Cluster expansion of a lattice gas on the lattice of A15 chains: how to share the energy among clusters

The infinite lattice of A15 chains has sites (0,2,−1), (2,−1,0), (2,1,0), (0,2,1), (−1,0,2), (1,0,2), repeated with periods (4,0,0), (0,4,0) and (0,0,4), with metric R² = x² + y² + z². Each site has an occupation n = 0 or 1, and H = Σ V nᵢnⱼ + Σ W nᵢnⱼnₖ − Σ μ nᵢ, counting each pair once, with couplings labelled by symmetry class. W₁ acts on every image of the triangle (2,−1,0), (2,1,0), (1,0,2) (4 per site). W₂ acts on every image of the equilateral triangle (2,1,0), (0,2,1), (1,0,2) (4/3 per site).

class | R² | example | pairs per site
1 | 4 | (2,−1,0) to (2,1,0) | 1
2 | 6 | (2,1,0) to (0,2,1) | 4

Bound the ground-state energy per site, E₀, for (V₁, V₂, W₁, W₂, μ) = (3, 2, −1, −1, 1), (5, 2, 1, −1, 22) and (5, 3, 1, −1, 14).

With spatial averages θ = ⟨n⟩, P = ⟨nᵢnⱼ⟩ and T = ⟨nᵢnⱼnₖ⟩, the energy per site is E = V₁P₁ + 4V₂P₂ + 4W₁T₁ + (4/3)W₂T₂ − μθ. If a cluster's energy ε averages to E over its symmetry images, then E₀ ≥ min ε. Equal shares divide each coefficient by the number of such terms in the cluster. Optimized shares, from a linear program, move weight between terms that are congruent under the lattice's symmetries. Consistent marginals also allow differences of congruent products that are not in H, which average to zero too. Every bound is checked exactly on all states. The clusters need not be nested, and a site's letter also stands for its value.

sites | cluster | terms in θ, P₁, P₂, T₁, T₂ | states up to symmetry
5 | a (2,−1,0), b (2,1,0), c (0,2,1), d (1,0,2), e (3,0,2) | 5, 2, 6, 4, 1 | 20
9 | a (1,0,−2), b (3,0,−2), c (0,2,−1), d (4,2,−1), e (2,1,0), f (0,2,1), g (4,2,1), k (1,0,2), l (3,0,2) | 9, 4, 12, 4, 4 | 86
12 | a (−1,0,−2), b (1,0,−2), c (0,−2,−1), d (0,2,−1), e (−2,−1,0), f (2,−1,0), g (−2,1,0), k (2,1,0), l (0,−2,1), m (0,2,1), o (−1,0,2), p (1,0,2) | 12, 6, 24, 12, 8 | 220

The 5-site cluster can be checked by hand. The table below lists its states up to symmetry, with their sums of the terms in θ, P₁, P₂, T₁, T₂, and their energies.
For (3, 2, −1, −1, 1), equal shares for (θ, P₁, P₂, T₁, T₂) are (−1/5, 3/2, 4/3, −1, −4/3), which gives ε₁ ≥ −2/5. Adding −(1/20)(a + e) − (1/20)(b + d) + (1/5)c, which averages to 0, gives ε₁′ ≥ −1/4.
For (5, 2, 1, −1, 22), equal shares are (−22/5, 5/2, 4/3, 1, −4/3), which gives ε₂ ≥ −178/15. Adding −(4/15)(a + e) − (19/15)(b + d) + (46/15)c − (1/3)(ad + be) + (2/3)bd + (1/6)(abd + bde) − (1/6)(abe + ade), which averages to 0, gives ε₂′ ≥ −28/3.
For (5, 3, 1, −1, 14), equal shares are (−14/5, 5/2, 2, 1, −4/3), which gives ε₃ ≥ −32/5. Adding −(1/5)(a + e) − (8/15)(b + d) + (22/15)c − (2/3)(bc + cd) + (1/3)bd + ae, which averages to 0, gives ε₃′ ≥ −13/3.

abcde | sums of its terms | 30ε₁ | 12ε₁′ | 30ε₂ | 6ε₂′ | 30ε₃ | 6ε₃′
00000 | 0, 0, 0, 0, 0 | 0 | 0 | 0 | 0 | 0 | 0
00001 | 1, 0, 0, 0, 0 | −6 | −3 | −132 | −28 | −84 | −18
00010 | 1, 0, 0, 0, 0 | −6 | −3 | −132 | −34 | −84 | −20
00011 | 2, 1, 0, 0, 0 | 33 | 12 | −189 | −47 | −93 | −23
00100 | 1, 0, 0, 0, 0 | −6 | 0 | −132 | −8 | −84 | −8
00101 | 2, 0, 0, 0, 0 | −12 | −3 | −264 | −36 | −168 | −26
00110 | 2, 0, 1, 0, 0 | 28 | 13 | −224 | −34 | −108 | −20
00111 | 3, 1, 1, 0, 0 | 67 | 28 | −281 | −47 | −117 | −23
01001 | 2, 0, 1, 0, 0 | 28 | 10 | −224 | −56 | −108 | −26
01010 | 2, 0, 1, 0, 0 | 28 | 10 | −224 | −56 | −108 | −26
01011 | 3, 1, 2, 1, 0 | 77 | 29 | −211 | −56 | −27 | −11
01101 | 3, 0, 2, 0, 0 | 62 | 26 | −316 | −56 | −132 | −26
01110 | 3, 0, 3, 0, 1 | 62 | 26 | −316 | −56 | −112 | −26
01111 | 4, 1, 4, 1, 1 | 111 | 45 | −303 | −56 | −31 | −11
10001 | 2, 0, 1, 0, 0 | 28 | 10 | −224 | −48 | −108 | −18
10011 | 3, 1, 2, 1, 0 | 77 | 29 | −211 | −56 | −27 | −5
10101 | 3, 0, 1, 0, 0 | 22 | 10 | −356 | −56 | −192 | −26
10111 | 4, 1, 3, 1, 0 | 111 | 45 | −303 | −56 | −51 | −5
11011 | 4, 2, 4, 4, 0 | 106 | 40 | −98 | −38 | 174 | 34
11111 | 5, 2, 6, 4, 1 | 140 | 56 | −190 | −38 | 170 | 34

For (3, 2, −1, −1, 1), take particles only at (−1,0,−2), (2,−1,0), (0,2,1), (5,0,2), (0,−2,3), (2,1,4), with periods (4,4,4), (4,−4,4), (−4,4,4) (24-site cell, space group I-43d). Its moments (θ, P₁, P₂, T₁, T₂) are (1/4, 0, 0, 0, 0), so E₀ ≤ −1/4. The table gives a lowest state of each cluster under equal shares, and its lower bounds. Gaps, in brackets, are relative to the ordering energy (a uniformly random configuration’s energy minus this one’s), 19/12 + 1/4 = 11/6. Consistent marginals gain nothing over optimized shares on these clusters. An entry “same” repeats the bound to its left.

sites | lowest state | equal | optimized
5 | 00101 | −2/5 (8.2%) | −1/4
9 | 011000110 | −4/9 (11%) | −1/3 (4.5%)
12 | 000000111000 | −1/4 | same

So E₀ = −1/4. On 5 sites equal shares pick 00101, which, averaged over the cluster's symmetries, gives ⟨c⟩ = 1 but ⟨a⟩ = 1/2, although these are congruent.

For (5, 2, 1, −1, 22), take vacancies only where y + z ≡ 1 mod 4 (6-site cell, space group Ama2). Its moments are (2/3, 1/3, 5/12, 1/6, 1/4), so E₀ ≤ −28/3. Gaps, in brackets, are relative to the ordering energy, −89/12 + 28/3 = 23/12. Consistent marginals gain nothing over optimized shares on these clusters.

sites | lowest state | equal | optimized
5 | 10101 | −178/15 (132%) | −28/3
9 | 111101111 | −107/9 (133%) | −31/3 (52%)
12 | 010010111101 | −59/6 (26%) | same

So E₀ = −28/3. On 5 sites equal shares pick 10101, which gives ⟨b⟩ = 0 but ⟨a⟩ = 1.

For (5, 3, 1, −1, 14), take particles only at (−1,0,−2), (3,0,−2), (0,−2,−1), (−2,−1,0), (2,1,0), (−2,3,0), (2,5,0), (0,2,1), (1,0,2), (5,0,2), (0,−2,3), (0,2,5), with periods (4,4,4), (4,−4,4), (−4,4,4) (24-site cell, space group Ia-3d). Its moments are (1/2, 0, 1/4, 0, 1/4), so E₀ ≤ −13/3. Gaps, in brackets, are relative to the ordering energy, −29/12 + 13/3 = 23/12. Consistent marginals gain nothing over optimized shares on these clusters.

sites | lowest state | equal | optimized
5 | 10101 | −32/5 (108%) | −13/3
9 | 011000110 | −56/9 (99%) | −14/3 (17%)
12 | 001100110001 | −13/3 | same

So E₀ = −13/3.

The linear programs for the two largest clusters took 0.07 s on 9 sites and 0.08 s on 12 sites.